Cutting an open chain of 10 sites into fragments: lower bounds in the Hubbard model

The 10 sites have one orbital each, and the nine bonds are 1–2–…–10. The Hamiltonian is H = −t Σ hᵢⱼ + U Σ nᵢ↑nᵢ↓, where hᵢⱼ = Σσ (c†ᵢσ cⱼσ + h.c.) hops along a bond. Here t = 1 and U = 6, so energies are in units of t.

We bound E₀, the lowest energy of this finite lattice model with 10 electrons, using interacting pieces of at most four sites.

Bounds are rounded outwards (lower ones down, upper ones up). Gaps and percentages come from the printed numbers.

From above, the best determinant found, which breaks spin symmetry with |n↑ − n↓| up to 0.94, gives −2.925 and a Lanczos vector of spin 0 over 63,504 determinants gives E₀ ≤ −3.942, with a hopping energy of −7.21. For a lower bound, put xᵢ = nᵢ − 1 and qᵢ = xᵢ²/2. Since Σxᵢ = 0, the on-site terms equal 6Σqᵢ. If H is cut into pieces, E₀ is at least the sum of their lowest eigenvalues, each taken over all electron numbers N and spins S (Anderson's bound).

Start with the stars (a site and its neighbours). A piece that lies inside a larger one is dropped. Each term is shared equally among those of the eight pieces that contain it. Like pieces share a row.

piece | how many | N, S | energy ≥
−h₁₂ − (1/2)h₂₃ + 6q₁ + 3q₂ + 2q₃ | 2 | 3, 1/2 | −0.8765
−(1/2)(h₂₃ + h₃₄) + 3q₂ + 2(q₃ + q₄) | 2 | 3, 1/2 | −0.5712
−(1/2)(h₃₄ + h₄₅) + 2(q₃ + q₄ + q₅) | 4 | 3, 1/2 | −0.6181

So E₀ ≥ −2×0.8765 − 2×0.5712 − 4×0.6181 = −5.3678. The pieces' ground states disagree: ⟨h₂₃⟩ is 0.57 in {1, 2, 3} but 0.83 in {2, 3, 4} (the symmetry-averaged trial state has 0.59), and ⟨q₃⟩ is 0.025 in {1, 2, 3} but 0.089 in {2, 3, 4} (the trial state has 0.057). Moving a little of a term to the piece where it contributes the higher energy raises the sum.

The next table tunes the shares, then adds a free-electron piece that spans the whole graph (its minimum is −Σ|one-electron levels|), and then lets overlapping pieces trade terms Sᵢ·Sⱼ, xᵢxⱼ and longer hops that cancel in the sum.

pieces | how many | sites in each | equal | tuned | free piece | trades | gap/hopping energy | seconds
bonds | 9 | 2 | −8.521 | −8.431 | −8.085 | −8.085 | 57% | 0.3
stars | 8 | 3 | −5.368 | −4.599 | −4.599 | −4.549 | 8.4% | 0.6
connected sets of four | 7 | 4 | −5.276 | −4.275 | −4.275 | −4.250 | 4.3% | 1

For the connected sets of four, the three steps remove 75%, 0% and 2% of the equal shares' gap.

Here is a whole certificate on the connected sets of four, with the shares from the column “trades” rounded. One piece is left with no terms. Copies are images under the symmetry (1↔10, 2↔9, 3↔8, 4↔7, 5↔6). A piece's slack is its mean in the symmetry-averaged trial state less its bound.

piece | copies | N, S | energy ≥ | slack
−(h₁₂ + h₂₃) − 0.79h₃₄ + 6q₁ + 5.9q₂ + 5.5q₃ + 0.19q₄ − 0.23x₂x₃ − 0.89x₂x₄ − 1.93x₃x₄ + 0.14S₂·S₃ + 0.46S₂·S₄ − 0.28S₃·S₄ | 2 | 4, 1 | −1.141 | 0.028
−0.21h₃₄ − 0.38h₄₅ + 0.1q₂ + 0.47q₃ + 3.72q₄ + 0.02q₅ + 0.23x₂x₃ + 0.89x₂x₄ + 1.08x₃x₄ − 0.3x₃x₅ − 0.1x₄x₅ − 0.14S₂·S₃ − 0.46S₂·S₄ + 0.3S₃·S₄ + 0.2S₃·S₅ + 0.19S₄·S₅ | 2 | 4, 0 | −0.517 | 0.062
−0.39h₄₅ − 0.31h₅₆ + 0.03q₃ + 1.95q₄ + 3.13q₅ + 0.18q₆ + 0.85x₃x₄ + 0.3x₃x₅ + 0.15x₄x₅ − 0.02x₄x₆ − 0.22x₅x₆ − 0.02S₃·S₄ − 0.2S₃·S₅ − 0.14S₄·S₅ + 0.06S₄·S₆ − 0.01S₅·S₆ | 2 | 4, 0 | −0.280 | 0.043
−0.23(h₄₅ + h₆₇) − 0.38h₅₆ + 0.14(q₄ + q₇) + 2.67(q₅ + q₆) − 0.05(x₄x₅ + x₆x₇) + 0.02(x₄x₆ + x₅x₇) + 0.44x₅x₆ − 0.05(S₄·S₅ + S₆·S₇) − 0.06(S₄·S₆ + S₅·S₇) + 0.02S₅·S₆ | 1 | 4, 0 | −0.386 | 0.054

So E₀ ≥ −2×1.141 − 2×0.517 − 2×0.280 − 0.386 = −4.262. The slacks of all copies add up to 0.320, which is this certificate's gap, and 39% of that lies in the piece on {2, 3, 4, 5} and its image. The best entry in the table of all the cuts gives −4.250 ≤ E₀ ≤ −3.942.